Order of two Bloch levels at M in a square lattice with plane group p4

A particle in the infinite continuum has H = −∇² + V, with

V = −0.2 C₁ + 0.2 C₂ + 0.1 C₃
C₁ = cos x + cos y
C₂ = cos x cos y
C₃ = cos(2x − y) + cos(x + 2y)

Lengths are in units of a/2π and energies of (2πħ/a)²/2m, for a square of side a. Reciprocal vectors G = (h, j) have integer entries, and |G|² = h² + j².

At Bloch vector k = (1/2, 1/2), sector A is odd under (x, y) → (−y, x). Sector B is even under (−y, x). Bound their lowest levels, E_A and E_B, and Δ = E_B − E_A.

Bounds and percentage ranges are rounded outwards (lower limits down, upper ones up). Percentages, and bounds on Δ for this V, come from the printed numbers.

Term by term V ≥ −(0.2×2 + 0.2×1 + 0.1×2) = −0.8, and subdividing the cell proves V ≥ v = −0.367.

Sector A has symmetrized waves of kinetic energy 0.5, 2.5, 2.5, …, of which ten are needed.

function | kinetic energy t | mean square
f₁ = sin(x/2) sin(y/2) | 0.5 | 1/4
f₂ = cos(3x/2 + y/2) − cos(x/2 − 3y/2) | 2.5 | 1
f₃ = cos(3x/2 − y/2) − cos(x/2 + 3y/2) | 2.5 | 1
f₄ = sin(3x/2) sin(3y/2) | 4.5 | 1/4
f₅ = cos(5x/2 + y/2) − cos(x/2 − 5y/2) | 6.5 | 1
f₆ = cos(5x/2 − y/2) − cos(x/2 + 5y/2) | 6.5 | 1
f₇ = cos(5x/2 + 3y/2) − cos(3x/2 − 5y/2) | 8.5 | 1
f₈ = cos(5x/2 − 3y/2) − cos(3x/2 + 5y/2) | 8.5 | 1
f₉ = cos(7x/2 − y/2) − cos(x/2 + 7y/2) | 12.5 | 1
f₁₀ = sin(5x/2) sin(5y/2) | 12.5 | 1/4

C₁f₁ = −f₁ − (1/4) f₂ + (1/4) f₃
C₂f₁ = (1/4) f₁ + (1/8) f₂ − (1/8) f₃ + (1/4) f₄
C₃f₁ = (1/4) f₃ − (1/2) f₄ − (1/4) f₆ + (1/4) f₈
Vf₁ = 0.25 f₁ + 0.075 f₂ − 0.05 f₃ − 0.025 f₆ + 0.025 f₈
C₁f₂ = −f₁ + (1/2) f₃ − f₄ + (1/2) f₅
C₂f₂ = (1/2) f₁ − (1/4) f₃ + (1/4) f₆ + (1/4) f₇
C₃f₂ = −f₂ + (1/2) f₉ − f₁₀
Vf₂ = 0.3 f₁ − 0.1 f₂ − 0.15 f₃ + 0.2 f₄ − 0.1 f₅ + 0.05 f₆ + 0.05 f₇ + 0.05 f₉ − 0.1 f₁₀

So f₁ has energy θ = 0.5 + 0.25 = 0.75, and squared couplings (after normalization) w₂ = 0.075²×4 = 0.0225, w₃ = 0.05²×4 = 0.01, w₆ = 0.025²×4 = 0.0025 and w₈ = 0.025²×4 = 0.0025. Orthogonal to f₁ and f₂, H ≥ t + v ≥ 2.5 − 0.367 = 2.133. So E = 0.7302 is a lower bound if the Schur complement of H − E on f₁ and f₂ is nonnegative. Each other function lowers that by at most the product of its couplings over t + v − E, which leaves 1/4 × [[a, b], [b, c]], with
a = 0.0198 − 0.01/1.4028 − 0.0025/5.4028 − 0.0025/7.4028 ≥ 0.01187
c = 6.6792 − 0.09/1.4028 − 0.04/3.4028 − 0.05/5.4028 − 0.01/7.4028 − 0.02/11.4028 ≥ 6.59092
|b| = |0.3 − 0.03/1.4028 + 0.005/5.4028| ≤ 0.27954
As a > 0 and ac ≥ b², E_A ≥ 0.7302. From above, f₁ + u f₂ has energy (0.75 + 0.6 u + 9.6 u²)/(1 + 4 u²), and u = −0.045 gives E_A ≤ 0.7365.

Sector B starts at t = 0.5, 2.5, 2.5, …, of which eleven are needed.

function | t | mean square
g₁ = cos(x/2) cos(y/2) | 0.5 | 1/4
g₂ = cos(3x/2 + y/2) + cos(x/2 − 3y/2) | 2.5 | 1
g₃ = cos(3x/2 − y/2) + cos(x/2 + 3y/2) | 2.5 | 1
g₄ = cos(3x/2) cos(3y/2) | 4.5 | 1/4
g₅ = cos(5x/2 + y/2) + cos(x/2 − 5y/2) | 6.5 | 1
g₆ = cos(5x/2 − y/2) + cos(x/2 + 5y/2) | 6.5 | 1
g₇ = cos(5x/2 + 3y/2) + cos(3x/2 − 5y/2) | 8.5 | 1
g₈ = cos(5x/2 − 3y/2) + cos(3x/2 + 5y/2) | 8.5 | 1
g₉ = cos(7x/2 + y/2) + cos(x/2 − 7y/2) | 12.5 | 1
g₁₀ = cos(5x/2) cos(5y/2) | 12.5 | 1/4
g₁₁ = cos(7x/2 − 5y/2) + cos(5x/2 + 7y/2) | 18.5 | 1

C₁g₁ = g₁ + (1/4) g₂ + (1/4) g₃
C₂g₁ = (1/4) g₁ + (1/8) g₂ + (1/8) g₃ + (1/4) g₄
C₃g₁ = (1/4) g₃ + (1/2) g₄ + (1/4) g₆ + (1/4) g₈
Vg₁ = −0.15 g₁ − 0.025 g₂ + 0.1 g₄ + 0.025 g₆ + 0.025 g₈
C₁g₄ = (1/4) g₂ + (1/4) g₃ + (1/4) g₇ + (1/4) g₈
C₂g₄ = (1/4) g₁ + (1/8) g₅ + (1/8) g₆ + (1/4) g₁₀
C₃g₄ = (1/2) g₁ + (1/4) g₅ + (1/4) g₉ + (1/4) g₁₁
Vg₄ = 0.1 g₁ − 0.05 g₂ − 0.05 g₃ + 0.05 g₅ + 0.025 g₆ − 0.05 g₇ − 0.05 g₈ + 0.025 g₉ + 0.05 g₁₀ + 0.025 g₁₁

Here θ = 0.5 − 0.15 = 0.35, and w₂ = 0.025²×4 = 0.0025, w₄ = 0.1² = 0.01, w₆ = 0.025²×4 = 0.0025 and w₈ = 0.025²×4 = 0.0025. Keeping g₁ and g₄, with E = 0.3455 below 2.5 − 0.367:
a = 0.0045 − 0.0025/1.7875 − 0.0025/5.7875 − 0.0025/7.7875 ≥ 0.00234
c = 4.1545 − 0.02/1.7875 − 0.0125/5.7875 − 0.02/7.7875 − 0.005/11.7875 − 0.0025/17.7875 ≥ 4.13801
|b| = |0.1 − 0.005/1.7875 − 0.0025/5.7875 + 0.005/7.7875| ≤ 0.09742
As a > 0 and ac ≥ b², E_B ≥ 0.3455. From above, g₁ + u g₄ has energy (0.35 + 0.2 u + 4.5 u²)/(1 + u²), and u = −0.024 gives E_B ≤ 0.3476.

So far −0.391 ≤ Δ ≤ −0.3826, which already puts B lower. Now let P project on a sector's n functions of least kinetic energy, listed above or not. Ritz's upper bound ignores the rest. Schur's lower bound keeps the couplings to them, but lowers V to −0.367 among them. Aronszajn's lowers W = V + 0.367 ≥ 0 to WP(PWP)⁻¹PW, and also bounds the second level, which Temple's inequality needs.

sector | n | Ritz (upper) | Schur | Aronszajn | Temple | (upper − best lower)/splitting | time
A | 1 | 0.750 | 0.726 | 0.726 | 0.722 | 6.2% | 3 ms
A | 3 | 0.7323 | 0.7311 | 0.7311 | 0.7280 | 0.31% | 3 ms
A | 8 | 0.7312520 | 0.7312457 | 0.7312457 | 0.7312052 | 0.0016% | 3 ms
B | 1 | 0.3500 | 0.3452 | 0.3453 | 0.3401 | 1.2% | 3 ms
B | 3 | 0.3489 | 0.3455 | 0.3456 | 0.3419 | 0.86% | 3 ms
B | 8 | 0.34583119 | 0.34583042 | 0.34583043 | 0.34582652 | 0.00020% | 3 ms

Hence −0.38542157 ≤ Δ ≤ −0.38541451, and B is lower. Among all the levels at this k (uncertified), E_A is band 4 and E_B is band 1.

First-order perturbation theory gives Δ = −0.4. Second order gives 0.75 − 0.0325/2 − 0.0025/6 − 0.0025/8 ≈ 0.7330208 for A, which is provably too high, by about 0.46% of |Δ|. For B it gives 0.35 − 0.0025/2 − 0.01/4 − 0.0025/6 − 0.0025/8 ≈ 0.3455208, which is provably too low, by 0.080% to 0.081% of |Δ|.

By Hellmann–Feynman, ⟨C⟩ is a level's slope in that term's amplitude. The means in the converged states are uncertified, and the last column is proved.

term | mean in f₁ | in state A | in g₁ | in state B | Δ without the term
C₁ | −1 | −0.86 | 1 | 1.02 | [−0.00730, −0.00729]
C₂ | 1/4 | 0.18 | 1/4 | 0.25 | [−0.399, −0.398]
C₃ | 0 | 0.02 | 0 | −0.04 | [−0.380, −0.379]